Testing a 2-RDM bound against second-order perturbation theory: 8 electrons in 7 orbitals of the molecule O=NC=CO

The molecule C₂H₃NO₂ (SMILES O=NC=CO, with its heavy atoms numbered from the left). Bond lengths in Å: O1–N 1.23; C3–C4 1.35; C3–H6 1.08. We keep 8 electrons in 7 localized RHF/6-31G orbitals, and freeze the other 30. Filled in the mean field: 1 = σ(C3–H6), 2 = sp(N), 3 = π(O1–N), 4 = π(C3–C4). Empty: 5 = π*(O1–N), 6 = π*(C3–C4), 7 = σ*(C3–H6).

H = Σ h_pq E_pq + ½ Σ (pq|rs)(E_pq E_rs − δ_qr E_ps), where E_pq = a_p†a_q + b_p†b_q, and a and b annihilate up and down electrons. Our bounds are for this finite model, defined by these rounded integrals, with h_pq = h_qp, (pq|rs) = (qp|rs) = (rs|pq) and all others zero. Repulsion integrals under 10 were replaced by their mean field. All energies are in millihartree.
h11 = −3173, h22 = −3368, h33 = −2863, h44 = −2753, h55 = −2865, h66 = −2122, h77 = −2255, h12 = −26, h13 = 7, h14 = 6, h17 = −278, h23 = 3, h24 = −12, h26 = 21, h27 = 4, h34 = −209, h35 = 338, h36 = 53, h45 = 107, h46 = −378, h56 = −36, h57 = −14, h67 = 8
(11|11) = 692, (11|22) = 275, (11|33) = 214, (11|44) = 397, (11|55) = 273, (11|66) = 349, (11|77) = 646, (22|22) = 804, (22|33) = 424, (22|44) = 288, (22|55) = 548, (22|66) = 229, (22|77) = 273, (33|33) = 568, (33|44) = 256, (33|55) = 524, (33|66) = 224, (33|77) = 217, (44|44) = 443, (44|55) = 307, (44|66) = 426, (44|77) = 392, (55|55) = 579, (55|66) = 254, (55|77) = 273, (66|66) = 492, (66|77) = 347, (77|77) = 653
(14|14) = 24, (16|16) = 18, (17|17) = 159, (23|23) = 24, (25|25) = 55, (34|34) = 15, (35|35) = 167, (36|36) = 12, (45|45) = 40, (46|46) = 115, (47|47) = 15, (56|56) = 14, (67|67) = 12
(11|12) = −12, (11|27) = 12, (11|35) = −46, (11|45) = 52, (11|46) = 102, (11|56) = 48, (22|17) = 33, (22|26) = −21, (22|27) = −28, (22|34) = 60, (22|35) = −143, (22|36) = −13, (22|45) = −83, (22|46) = 52, (33|17) = 31, (33|34) = 19, (33|35) = 79, (33|36) = −44, (33|45) = −64, (33|46) = 28, (33|56) = −26, (44|17) = 83, (44|35) = −46, (44|36) = 16, (44|45) = 44, (44|46) = 34, (44|56) = 33, (55|17) = 46, (55|26) = −11, (55|27) = −13, (55|34) = 41, (55|35) = −35, (55|36) = −30, (55|45) = −73, (55|46) = 52, (66|17) = 72, (66|34) = −23, (66|35) = −25, (66|36) = 31, (66|45) = 48, (66|46) = −46, (66|56) = 19, (77|12) = −11, (77|27) = 14, (77|35) = −45, (77|45) = 50, (77|46) = 99, (77|56) = 48
(14|15) = 10, (14|16) = 20, (14|47) = 16, (14|67) = 15, (16|47) = 14, (16|67) = 13, (17|45) = 18, (17|46) = 34, (17|56) = 17, (23|24) = 11, (23|25) = −35, (24|25) = −16, (34|35) = −32, (34|45) = −18, (34|46) = 15, (35|36) = −23, (35|45) = 15, (35|46) = −15, (35|56) = −22, (36|46) = −18, (45|56) = 15, (46|56) = 26, (47|67) = 13

To see why a bound on the energy E of the lowest singlet is loose, we weaken the correlation. Let F = Σ ε_p n_p, where ε is the diagonal of the Fock matrix, and replace H by F + λ(H − F). Does the bound get the energy right to second order in λ, and which conditions make it do so? The variational 2-RDM (two-electron reduced density matrix) lower bound, or bootstrap, is a semidefinite program. Its unknowns are the one- and two-body moments (expectation values), and it minimizes ⟨H⟩ under conditions that the true state meets. The moments that it finds, the minimizer, need not be those of any state. They can be taken real, and averaged over spin rotations. We start with the sum rules ⟨N⟩ = 8, ⟨E_pq N⟩ = 8⟨E_pq⟩ and ⟨S²⟩ = 0, and with ⟨O†O⟩ ≥ 0 for every O that removes two electrons (the P condition), adds two (Q) or moves one (G). At each step we try further conditions, shortlist them by their results, and from that list keep the cheapest that gains at least three quarters as much as the best, as λ → 0 when we aim at weak coupling and otherwise at λ = 1. But if we aim at weak coupling and some get the second order right, we keep the cheapest of those.

For orbital 1, say, α1 = a1†a1, β1 = b1†b1, α1′ = 1 − α1, n1 = E11, m1 = 2 − n1, S1 is its spin, and z1, s1 and d1 project on zero, single and double occupation. A configuration lists the number of electrons in each orbital. The upper bound comes from a trial state, here the lowest singlet eigenvector, at −14598.849. Its main configurations, with their weights rounded down, are 2222000 89.6%, 2202200 4.3%, 2220020 2.4%, 0222002 0.67%, 2202110 0.59%, 2212100 0.42%. Numbers are computed in floating point unless they are called proved. Proved bounds are rounded outwards. Unproved energies and gains can be off by 1 in their last digit, as we round them so that they add up. Working uses the printed numbers, an expectation value given without working uses the unrounded moments, and a 0 may be a small number rounded.

The ε_p = h_pp + Σ_i [2(pp|ii) − (pi|pi)], summed over filled i, are −733, −614, −546, −467, 177, 189 and 627. The mean-field determinant has ⟨H⟩ = −14517.
Second-order perturbation theory lowers the energy by λ² times the sum over excitations of a squared matrix element divided by the rise in F. That is 167²/1446 ≈ 19.29 for 33→55, 115²/1312 ≈ 10.08 for 44→66, 159²/2720 ≈ 9.29 for 11→77, 55²/1582 ≈ 1.91 for 22→55, 4(14² − 14·34 + 34²)/2016 ≈ 1.74 for 14→67, 40²/1288 ≈ 1.24 for 44→55, 2·23²/1458 ≈ 0.73 for 33→56, 4·15²/1379 ≈ 0.65 for 34→56 and 1.82 for the rest, which add up to 46.75.

At λ = 1, ½ and ¼, the lowest singlet's energy less the determinant's, divided by λ², is −81.849, −58.504 and −51.841. The gaps that P, Q and G leave, divided by λ², are 5.020, 2.661 and 2.087. Their limit as λ → 0 comes from another semidefinite program, for the first- and second-order changes in the moments, and is 1.746. It isn't zero, so P, Q and G get even the second-order energy wrong.

Step 1. We aim at weak coupling, and look at λ = ¼, with the lowest eigenvector there as the trial state. We show a few of the moments, rounded, in units of 10⁻⁶. We mostly pick ones that differ a lot from the trial state's, or that a test below depends on.
moment | meaning | trial state | minimizer
z1 | σ(C3–H6) empty | 259 | 288
m1m3 | holes in σ(C3–H6) times holes in π(O1–N) | 1 | 1157
m3m4 | holes in π(O1–N) times holes in π(C3–C4) | 84 | 947
m3n7 | holes in π(O1–N) times electrons in σ*(C3–H6) | 1 | 1122
S1·S3 | spin correlation of σ(C3–H6) and π(O1–N) | 0 | −33
E71² | a pair from σ(C3–H6) to σ*(C3–H6) | −31812 | −33038
E34E65 | electrons from π(C3–C4) to π(O1–N) and from π*(O1–N) to π*(C3–C4) | 210 | −446
Against the trial state, the minimizer changes the terms of H that move no electrons by +0.138. Among the others, it saves most on moving a pair from σ(C3–H6) to σ*(C3–H6) (−0.049), then two electrons from σ(C3–H6) and π(C3–C4) to π*(O1–N) and σ*(C3–H6) (−0.034), then a pair from π(C3–C4) to π*(C3–C4) (−0.032).
With K = n5 + n6 + n7 electrons excited, ⟨K(K − 1)⟩/⟨K⟩ would be 1 for double excitations alone. It is 1.00 in the trial state and 2.10 in the minimizer, whose excitations come in larger bunches.

To leading order, a double excitation's probability is the square of its amplitude, the moment that moves two electrons from given filled to given empty spin orbitals. So the sum of those squares, divided by half the number of excited electrons, should be at most 1 to that order. It is 0.997 in the trial state and 1.072 in the minimizer, which gets more amplitude than it pays for in excited electrons.

To find the numbered tests, we scan thousands of simple inequalities at the minimizer, and pick a few that it breaks, favouring short ones with a large estimated gain.

(1) W = 2 S1·S7 + S1·S3 vanishes unless σ(C3–H6) has an unpaired electron. If only orbital 7 has one too, W ≥ −3/2, and if only 3 has, W ≥ −¾. If both have, W is ¾ in the quartet and −¾ ± ½√3 in the doublets. So, rounding down, W ≥ −(13/8) s1.
⟨(13/8) s1 + 2 S1·S7 + S1·S3⟩ = (13/8)(72) + 2(−55) + (−33) = −26, which is impossible. The trial state gives 36.

Erdahl's T2 condition is ⟨O†O + OO†⟩ ≥ 0 for any sum O of products of a creator followed by two annihilators. The three-body terms cancel.
(2) This tests the amplitude for moving two electrons from π(C3–C4) and π*(O1–N) to π(O1–N) and π*(C3–C4) with the T2 operators u = b4†a4a6, v = b4†a3a5 and w = b3†a4a5, writing (u,v) for ⟨u†v + vu†⟩.
(u,u) = ⟨α4β4′α6 + α4′β4α6′⟩ = ⟨½ m4 − z4 + ⅔ S4·S6⟩ = ½(1512) − 719 + ⅔(−53) ≈ 1.7
(v,v) = ⟨α3β4′α5 + α3′β4α5′⟩ = ⟨½ m3 − ¼ m3m4 − ¼ m3n5 + ¼ m4n5 + ⅓ S3·S4 + ⅓ S3·S5 + ⅓ S4·S5⟩ = ½(2378) − ¼(947) − ¼(4565) + ¼(1343) + ⅓(−2) + ⅓(−30) + ⅓(8) ≈ 139
(w,w) = ⟨β3′α4α5 + β3α4′α5′⟩ = ⟨½ m4 − ¼ m3m4 + ¼ m3n5 − ¼ m4n5 + ⅓ S3·S4 + ⅓ S3·S5 + ⅓ S4·S5⟩ = ½(1512) − ¼(947) + ¼(4565) − ¼(1343) + ⅓(−2) + ⅓(−30) + ⅓(8) ≈ 1317
(u,v) = ⟨a4†a6†a5a3⟩ = ⟨⅙ E43E65 − ⅙ E63E45⟩ = ⅙(114) − ⅙(8) ≈ 17.7
(u,w) = ⟨−a6†b3†b4a5⟩ = ⟨−⅓ E34E65 − ⅙ E64E35⟩ = −⅓(−446) − ⅙(−753) ≈ 274
(v,w) = ⟨−a4†b4†b3a3⟩ = ⟨−½ E43²⟩ = −½(726) = −363
For O = 4u − 2v − w, (O,O) = 16(1.7) + 4(139) + 1317 − 16(17.7) − 8(274) + 4(−363) = −2027, which is impossible. The trial state gives 1150.

T1 is like T2, but for products of three annihilators. T2′ extends T2 by letting each of its two squares add its own single annihilators, on any of the same orbitals, to O. Braces limit O to some orbitals. Three sets in braces give the orbitals for each of O's three factors. Doublet or quartet limits O to that spin. We can ask that a few orbitals have a positive reduced density matrix, with only the electron numbers and spins that the other orbitals can complete. Its higher moments are new unknowns, shared with any other condition on those orbitals.
A condition's cost is its number of Lagrange multipliers: one for an equation or inequality, and r(r + 1)/2 for each spin block with r rows, which makes 3724 for P, Q and G.
Several candidates are chosen in advance, with each factor on all the filled or all the empty orbitals. They include two blocks of T2′ that we already expect, together, to get the second order right. To search for good orbitals for another condition, we estimate the gains of many choices at the λ that we look at, solve with up to three of the most promising, and list the best at that λ. Other candidates may just take the orbitals of a numbered test. In all we solve with 17 conditions, and list 13.
condition | cost | gap/λ² at 1 | at ½ | at ¼ | as λ → 0
density matrix of {1,3,7} | 105 | 4.999 | 2.641 | 2.077 | 1.741
T2 on {3,4}†{3,4}{5,6} | 172 | 4.765 | 2.306 | 1.632 | 1.323
quartet T1 | 630 | 4.768 | 2.588 | 2.025 | 1.702
T1 on {1,2,3,4}{5,6,7}{5,6,7} | 744 | 4.673 | 2.155 | 1.474 | 1.175
T2 on {1,2,3,4}†{5,6,7}{5,6,7} | 744 | 5.020 | 2.661 | 2.087 | 1.746
density matrix of {3,4,5,6} | 902 | 2.806 | 1.314 | 1.009 | 0.835
quartet T2 on {2,3,4,5,6} | 1275 | 3.076 | 1.484 | 1.188 | 1.015
T2′ on {1,2,3,4}†{5,6,7}{5,6,7} | 1353 | 4.235 | 1.413 | 0.640 | 0.135
density matrices of {1,4,6,7} and {3,4,5,6} | 1804 | 1.385 | 0.273 | 0.089 | 0.029
T2′ on {3,4,5,6}†{5,6}{3,4,5,6} | 1806 | 3.283 | 1.510 | 1.189 | 1.014
T2′ on {5,6,7}†{1,2,3,4}{1,2,3,4} | 2124 | 4.429 | 1.526 | 0.649 | 0.138
T2′ on {1,2,3,4}†{5,6,7}{5,6,7} plus T2′ on {5,6,7}†{1,2,3,4}{1,2,3,4} | 3477 | 3.975 | 1.227 | 0.496 | 0.000
T2 on {1,2,3,4}†{1,2,3,4}{5,6,7} | 5832 | 4.099 | 1.704 | 0.963 | 0.613
The cheapest that gets the second order right, to these digits, is T2′ on {1,2,3,4}†{5,6,7}{5,6,7} plus T2′ on {5,6,7}†{1,2,3,4}{1,2,3,4}. We keep T2′ on {1,2,3,4}†{5,6,7}{5,6,7} plus T2′ on {5,6,7}†{1,2,3,4}{1,2,3,4}.

Step 2. We aim at full strength, and look at λ = 1. The unit is now 10⁻⁴.
moment | meaning | trial state | minimizer
m4n5 | holes in π(C3–C4) times electrons in π*(O1–N) | 117 | 523
n5n6 | electrons in π*(O1–N) times electrons in π*(C3–C4) | 138 | 525
n6n7 | electrons in π*(C3–C4) times electrons in σ*(C3–H6) | 29 | 151
S4·S7 | spin correlation of π(C3–C4) and σ*(C3–H6) | 2 | 11
E54 | an electron from π(C3–C4) to π*(O1–N) | 540 | 366
Against the trial state, the minimizer changes the terms of H that move no electrons by +7.51. Among the others, it saves most on moving an electron from π(C3–C4) to π*(O1–N) (−2.26), then a pair from π(C3–C4) to π*(O1–N) (−1.98), then a pair from π(O1–N) to π*(O1–N) (−1.18).
⟨K(K − 1)⟩/⟨K⟩ is 1.75, against 1.04 in the trial state.

(3) This tests the amplitude for moving two electrons from σ(C3–H6) and π*(C3–C4) to π(C3–C4) and σ*(C3–H6) with the T2 operators u = E67a1, v = E47a1 and w = E41a1.
(u,u) = ⟨n7 + ½ m1n6 − ½ m1n7 − ½ n6n7 − 2 S6·S7⟩ = 190 + ½(138) − ½(364) − ½(151) − 2(−8) = 17.5
(v,v) = ⟨m1 − ½ m1m4 − ½ m1n7 + ½ m4n7 − 2 S4·S7⟩ = 193 − ½(114) − ½(364) + ½(123) − 2(11) = −6.5, which is already impossible
(w,w) = ⟨½ m4 + z1 − ½ m1m4⟩ = ½(716) + 87 − ½(114) = 388
(u,v) = ⟨½ E64m1 + E74E67⟩ = ½(−9) + (−3) = −7.5
(u,w) = ⟨½ E41E76⟩ = ½(−243) = −121.5
(v,w) = ⟨−½ E71m1 + ½ E74E41⟩ = −½(−4) + ½(−42) = −19
For O = 3u + 2v + w, (O,O) = 9(17.5) + 4(−6.5) + 388 + 12(−7.5) + 6(−121.5) + 4(−19) = −375.5, which is impossible. The trial state gives 128. Mixing in 375.5/503.5 ≈ 75% of the trial state would repair it, so alone it can close at most that much of the gap.

(4) The spin of π(C3–C4) can couple to σ*(C3–H6) only while that holds one electron, and S4·S7 is −¾ in a singlet and ¼ in a triplet. So S4·S7 ≤ ¼ s7.
⟨¼ s7 − S4·S7⟩ = ¼(14) − 11 = −7.5, which is impossible. The trial state gives 3.

We solve with 9 conditions, and list 7.
condition | cost | gap/λ² at 1 | at ½ | at ¼ | as λ → 0
(3) alone | 1 | 3.916 | 1.225 | 0.496 | 0.000
density matrix of {4,7} | 15 | 3.959 | 1.227 | 0.496 | 0.000
T1 on {1,2,3,4}{5,6,7}{5,6,7} | 744 | 3.893 | 1.112 | 0.411 | 0.000
T1 on {4,5,6}{4,5,6,7}{1,3,5,6,7} | 1411 | 2.167 | 0.532 | 0.207 | 0.000
density matrices of {2,4,5,6} and {3,4,5,6} | 1804 | 1.875 | 0.413 | 0.148 | 0.000
T2 on {3,4,5,6} | 2380 | 2.499 | 0.562 | 0.214 | 0.000
T2 on {5,6,7}†{1,2,3,4}{5,6,7} | 3294 | 3.600 | 1.068 | 0.387 | 0.000
We keep T1 on {4,5,6}{4,5,6,7}{1,3,5,6,7}.

Step 3. We aim at full strength, and look at λ = 1.
moment | meaning | trial state | minimizer
z1 | σ(C3–H6) empty | 76 | 81
m1n5 | holes in σ(C3–H6) times electrons in π*(O1–N) | 23 | 263
n5n7 | electrons in π*(O1–N) times electrons in σ*(C3–H6) | 23 | 263
E61E74 | electrons from σ(C3–H6) to π*(C3–C4) and from π(C3–C4) to σ*(C3–H6) | −238 | −322
E61E76 | electrons from σ(C3–H6) to π*(C3–C4) and from π*(C3–C4) to σ*(C3–H6) | 10 | −22
Against the trial state, the minimizer changes the terms of H that move no electrons by +5.03. Among the others, it saves most on moving two electrons from σ(C3–H6) and π(C3–C4) to π*(C3–C4) and σ*(C3–H6) (−0.71), then an electron from π(C3–C4) to π*(O1–N) (−0.69), then a pair from π(O1–N) to π*(O1–N) (−0.66).
⟨K(K − 1)⟩/⟨K⟩ is 1.44, against 1.04 in the trial state.

(5) This tests the amplitude for moving two electrons from σ(C3–H6) and π*(C3–C4) to π(C3–C4) and σ*(C3–H6) with the T2 operators u = b1†a1a7, v = b4†a1a6 and w = b6†a1a6.
(u,u) = ⟨α1β1′α7 + α1′β1α7′⟩ = ⟨½ m1 − z1 + ⅔ S1·S7⟩ = ½(186) − 81 + ⅔(−7) ≈ 7.3
(v,v) = ⟨α1β4′α6 + α1′β4α6′⟩ = ⟨½ m1 − ¼ m1m4 − ¼ m1n6 + ¼ m4n6 + ⅓ S1·S4 + ⅓ S1·S6 + ⅓ S4·S6⟩ = ½(186) − ¼(63) − ¼(112) + ¼(1232) + ⅓(−8) + ⅓(2) + ⅓(−32) ≈ 345
(w,w) = ⟨α1α6β6′ + α1′α6′β6⟩ = ⟨½ n6 − d6 + ⅔ S1·S6⟩ = ½(788) − 318 + ⅔(2) ≈ 77
(u,v) = ⟨−a7†b4†b1a6⟩ = ⟨−⅓ E41E76 − ⅙ E71E46⟩ = −⅓(−224) − ⅙(151) = 49.5
(u,w) = ⟨−a7†b6†b1a6⟩ = ⟨−⅙ E71n6 − ⅓ E61E76⟩ = −⅙(33) − ⅓(−22) ≈ 1.8
(v,w) = ⟨b6†b4α1′ − b6†b4α6⟩ = ⟨−½ E64n6 + ⅓ E64m1 − ⅙ E61E14⟩ = −½(179) + ⅓(−3) − ⅙(0) = −90.5
For O = 5u − v − w, (O,O) = 25(7.3) + 345 + 77 − 10(49.5) − 10(1.8) + 2(−90.5) = −89.5, which is impossible. The trial state gives 56. So alone it can close at most 89.5/145.5 ≈ 62% of the gap.

We solve with 8 conditions, and list 6.
condition | cost | gap/λ² at 1 | at ½ | at ¼ | as λ → 0
(5) alone | 1 | 2.134 | 0.532 | 0.207 | 0.000
quartet T1 | 630 | 2.115 | 0.526 | 0.206 | 0.000
T1 on {1,2,3,4}{1,2,3,4}{5,6,7} | 1347 | 2.028 | 0.441 | 0.166 | 0.000
T1 on {4,6,7}{1,3,4,5,7}{1,3,5,6,7} | 2143 | 1.627 | 0.285 | 0.105 | 0.000
T1 on {1,3,4,5,6,7} | 2695 | 1.585 | 0.271 | 0.100 | 0.000
T2 on {1,2,3,4}†{1,2,3,4}{5,6,7} | 5832 | 2.070 | 0.457 | 0.161 | 0.000
We keep T1 on {4,6,7}{1,3,4,5,7}{1,3,5,6,7}.

Step 4. We aim at full strength, and look at λ = 1.
moment | meaning | trial state | minimizer
m1m3 | holes in σ(C3–H6) times holes in π(O1–N) | 20 | 180
m1n5 | holes in σ(C3–H6) times electrons in π*(O1–N) | 23 | 213
n5n7 | electrons in π*(O1–N) times electrons in σ*(C3–H6) | 23 | 220
E54² | a pair from π(C3–C4) to π*(O1–N) | −365 | −507
E71E64 | electrons from σ(C3–H6) to σ*(C3–H6) and from π(C3–C4) to π*(C3–C4) | −538 | −598
Against the trial state, the minimizer changes the terms of H that move no electrons by +3.92. Among the others, it saves most on moving a pair from π(C3–C4) to π*(O1–N) (−0.57), then two electrons from σ(C3–H6) and π(C3–C4) to π*(C3–C4) and σ*(C3–H6) (−0.55), then a pair from π(O1–N) to π*(O1–N) (−0.54).
⟨K(K − 1)⟩/⟨K⟩ is 1.32, against 1.04 in the trial state.

We solve with 7 conditions, and list 5.
condition | cost | gap/λ² at 1 | at ½ | at ¼ | as λ → 0
T1 on {1,2,3,4}{1,2,3,4}{5,6,7} | 1347 | 1.617 | 0.284 | 0.104 | 0.000
T2 on {5,6,7}†{1,2,3,4}{5,6,7} | 3294 | 1.622 | 0.280 | 0.102 | 0.000
quartet T2 on {2,3,4,5,6,7} | 4095 | 1.175 | 0.212 | 0.080 | 0.000
all of T1 | 6958 | 1.062 | 0.210 | 0.081 | 0.000
T2 on {2,3,4,5,6}†{2,3,4,5}{2,3,4,5,6} | 8535 | 1.012 | 0.194 | 0.073 | 0.000
We keep all of T1.

At λ = 1 the gap is now 1.062, and the error in the second-order energy has gone from 1.746 to 0.000. Leaving out each addition in turn would lose 0.030, 0.000, 0.000 and 0.565 at λ = 1. For comparison, P, Q and G would leave 1.092 with all of T1 at a cost of 6958, or 0.080 with all of T2′ at a cost of 74781.

For the conditions that we kept, the Lagrange multipliers write H as a constant plus terms with nonnegative expectation values (a sum-of-squares certificate, too long to print). Rounding them and the trial state, checking in exact arithmetic and rounding the result outwards proves −14599.911 ≤ E ≤ −14598.848.
Evaluating the certificate in the trial state shows where the remaining gap is, rounded so as to add up: 0.018 in P, 0.155 in Q, 0.382 in G, 0.063 in T2′ on {1,2,3,4}†{5,6,7}{5,6,7} plus T2′ on {5,6,7}†{1,2,3,4}{1,2,3,4} and 0.444 in all of T1. The other conditions have under 0.001 each.